Two-sided bounds on the ionization energies of sulfur dioxide

Sulfur dioxide, SO₂, lies in the yz plane, with z pointing from S along the bisector of its two equal bonds. It has S–O = 1.46 Å and ∠OSO = 118°. Ĥ is the Coulomb Hamiltonian of 14 electrons (18 more are frozen) in 10 orbitals: 6a₁² 4b₂² 7a₁² 2b₁² 5b₂² 1a₂² 8a₁² of Hartree–Fock (RHF) in cc-pVDZ, and the 3 virtual combinations closest to the STO-3G space. Its rounded integrals define a finite-basis problem, not the continuum one. Energies are in eV, with totals counted from E(RHF) = −547.177 Eh. The Fock levels are 6a₁ −23.76 (57% on O), 4b₂ −18.65 (83% on O), 7a₁ −18.57 (62% on O), 2b₁ −17.68 (54% on O), 5b₂ −14.30 (100% on O), 1a₂ −13.57 (100% on O), 8a₁ −13.20 (69% on O), 3b₁ 1.95 (54% on S), 9a₁ 11.59 (55% on S) and 6b₂ 13.74 (63% on S). Percentages are uncertified weights of orbitals on sets of like atoms and, below, of vectors in excitations i → a of the RHF determinant (only the largest are listed).

ψ is the lowest of 1294 ¹A₁ states (in C₂v). Bound the vertical ionization energies I₁ ≤ I₂ ≤ …, counted within each symmetry, to ²A₁, ²A₂ and ²B₂ states of SO₂⁺ in the same orbitals, with trial spaces of up to n + 1 holes and n particles (1h, 2h1p, …) and sharp floors under higher levels. Bounds are rounded outwards. Widths are taken from the printed bounds; other table entries, intermediate steps and diagnostics use unrounded values.

As exceptions, the intervals for I + ε and comparisons between bounds come from the printed numbers. In the tables, the Ritz value θ₁ is an upper bound, and so is rounded up.

A converged Temple bound fixes ψ's energy at −2.9966. Counted from there, Ritz values θ_j are upper bounds on I_j. Let W be the Gram matrix of their residuals, with W₁₁ = σ₁². Let β_m be level m + 1, rounded down after an untimed diagonalization and proved by a Cholesky factorization, so that I_(m+1) ≥ β_m. If θ_m < β_m, the eigenvalues of the m×m matrix θ_j δ_jk − W_jk/√((β_m − θ_j)(β_m − θ_k)) are lower bounds on I₁ to I_m (Lehmann; Temple for m = 1).

²A₁ has 3498 states, beginning with 86% 8a₁ hole, 73% 7a₁ hole, 63% 5b₂ 1a₂ → 3b₁ and 36% 2b₁ 8a₁ → 3b₁, and β₁ = 16.07, β₂ = 18.04 and β₃ = 20.26. The bare 8a₁ hole has θ = 13.202 + 2.997, and 36% of its variance is from 2h1p terms; its largest part is 8.7% 5b₂ 1a₂ 8a₁ → 3b₁ 9a₁. At 4h3p, θ₁ = 11.942, θ₂ = 16.191, W₁₁ = 5.924, W₂₂ = 7.585 and |W₁₂| = 0.3207. Temple gives I₁ ≥ 11.942 − 5.924/(16.07 − 11.942) ≈ 10.50. For m = 2 the diagonal is 11.942 − 5.924/6.098 = 10.97 and 16.191 − 7.585/1.849 = 12.09, and the coupling 0.3207/√(6.098×1.849) = 0.0955, so I₁ ≥ 10.96 and I₂ ≥ 12.09.
space | size | ms | θ₁ | σ₁ | I₁ ≥ (m = 1) | I₁ ≥ (m = 2) | I₁ ≥ (m = 3) | I₂ without β₁
1h | 3 | 32 | 16.20 | 12.5 | – | – | – | ≤ 21.57
2h1p | 42 | 32 | 14.22 | 9.69 | −36.44 | – | −14645 | [−49.49, 18.78]
3h2p | 325 | 39 | 12.19 | 4.42 | 7.16 | 3.97 | −2.32 | [9.74, 16.46]
4h3p | 1202 | 220 | 11.95 | 2.43 | 10.50 | 10.96 | 11.22 | [14.32, 16.20]
5h4p | 2482 | 2600 | 11.869 | 0.797 | 11.717 | 11.765 | 11.792 | [15.90, 16.09]
6h5p | 3296 | 10000 | 11.8625 | 0.172 | 11.8554 | 11.8576 | 11.8589 | [16.0675, 16.0764]
At 4h3p, m = 3 is 2.0 times as tight as Temple. At 3h2p, m = 3 is 2.9 times looser than Temple.

²A₂ has 3432 states, beginning with 87% 1a₂ hole, 82% 5b₂ 8a₁ → 3b₁, 77% 5b₂ 8a₁ → 3b₁ and 74% 7a₁ 5b₂ → 3b₁, and β₁ = 17.07, β₂ = 17.96 and β₃ = 20.89. The bare 1a₂ hole has θ = 13.565 + 2.997, and 35% of its variance is from 2h1p terms; its largest part is 14% 2b₁ 1a₂ → 3b₁. At 3h2p, Temple gives I₁ ≥ 12.924 − 4.069²/(17.07 − 12.924) > 8.92.
space | size | ms | θ₁ | σ₁ | I₁ ≥ (m = 1) | I₁ ≥ (m = 2) | I₁ ≥ (m = 3)
1h | 1 | 13 | 16.57 | 11.7 | −253 | – | –
2h1p | 35 | 40 | 14.73 | 9.15 | −20.92 | – | −1815
3h2p | 310 | 48 | 12.93 | 4.07 | 8.92 | −679 | 0.92
4h3p | 1178 | 260 | 12.74 | 2.23 | 11.58 | 6.79 | 12.12
5h4p | 2442 | 3100 | 12.673 | 0.702 | 12.560 | 12.578 | 12.612
6h5p | 3242 | 7200 | 12.6676 | 0.161 | 12.6616 | 12.6626 | 12.6644
At 6h5p, m = 3 is 1.9 times as tight as Temple. At 3h2p, m = 2 is 170 times looser than Temple.

²B₂ has 3488 states, beginning with 84% 5b₂ hole, 67% 4b₂ hole, 74% 1a₂ 8a₁ → 3b₁ and 44% 2b₁ 5b₂ → 3b₁, and β₁ = 16.34, β₂ = 17.49 and β₃ = 19.77. The bare 5b₂ hole has θ = 14.296 + 2.997, and 41% of its variance is from 2h1p terms; its largest part is 12% 7a₁ 1a₂ → 3b₁. At 3h2p, Temple gives I₁ ≥ 12.840 − 4.593²/(16.34 − 12.840) ≈ 6.81.
space | size | ms | θ₁ | σ₁ | I₁ ≥ (m = 1) | I₁ ≥ (m = 2) | I₁ ≥ (m = 3) | I₂ without β₁
1h | 2 | 28 | 17.30 | 13.3 | – | – | – | ≤ 21.65
2h1p | 41 | 43 | 14.68 | 9.34 | −37.91 | – | −502 | [−57.22, 18.62]
3h2p | 321 | 50 | 12.84 | 4.59 | 6.81 | −8.93 | −2.51 | [9.79, 16.73]
4h3p | 1198 | 230 | 12.58 | 2.44 | 10.99 | 10.26 | 11.74 | [14.48, 16.44]
5h4p | 2472 | 3200 | 12.496 | 0.797 | 12.330 | 12.368 | 12.408 | [16.18, 16.36]
6h5p | 3286 | 8100 | 12.4894 | 0.181 | 12.4807 | 12.4827 | 12.4848 | [16.3384, 16.3458]
At 4h3p, m = 3 is 1.9 times as tight as Temple. At 3h2p, m = 2 is 3.6 times looser than Temple.

The best bounds, including those from β, compare with Koopmans' theorem (ε is the Fock level, as rounded) as follows, for the distinct tabulated levels enclosed to within 2 eV:
state | largest part | I | width/I | Koopmans' −ε | I + ε
1 ²A₁ | 86% 8a₁ hole | [11.8589, 11.8625] | 0.030% | 13.20 | [−1.3411, −1.3375]
1 ²B₂ | 84% 5b₂ hole | [12.4848, 12.4894] | 0.037% | 14.30 | [−1.8152, −1.8106]
1 ²A₂ | 87% 1a₂ hole | [12.6644, 12.6676] | 0.025% | 13.57 | [−0.9056, −0.9024]
2 ²A₁ | 73% 7a₁ hole | [16.07, 16.0764] | 0.040% | 18.57 | [−2.5000, −2.4936]
2 ²B₂ | 67% 4b₂ hole | [16.34, 16.3458] | 0.035% | 18.65 | [−2.3100, −2.3042]

So 1 ²B₂ lies at least 0.1750 eV below 1 ²A₂, against Koopmans' order.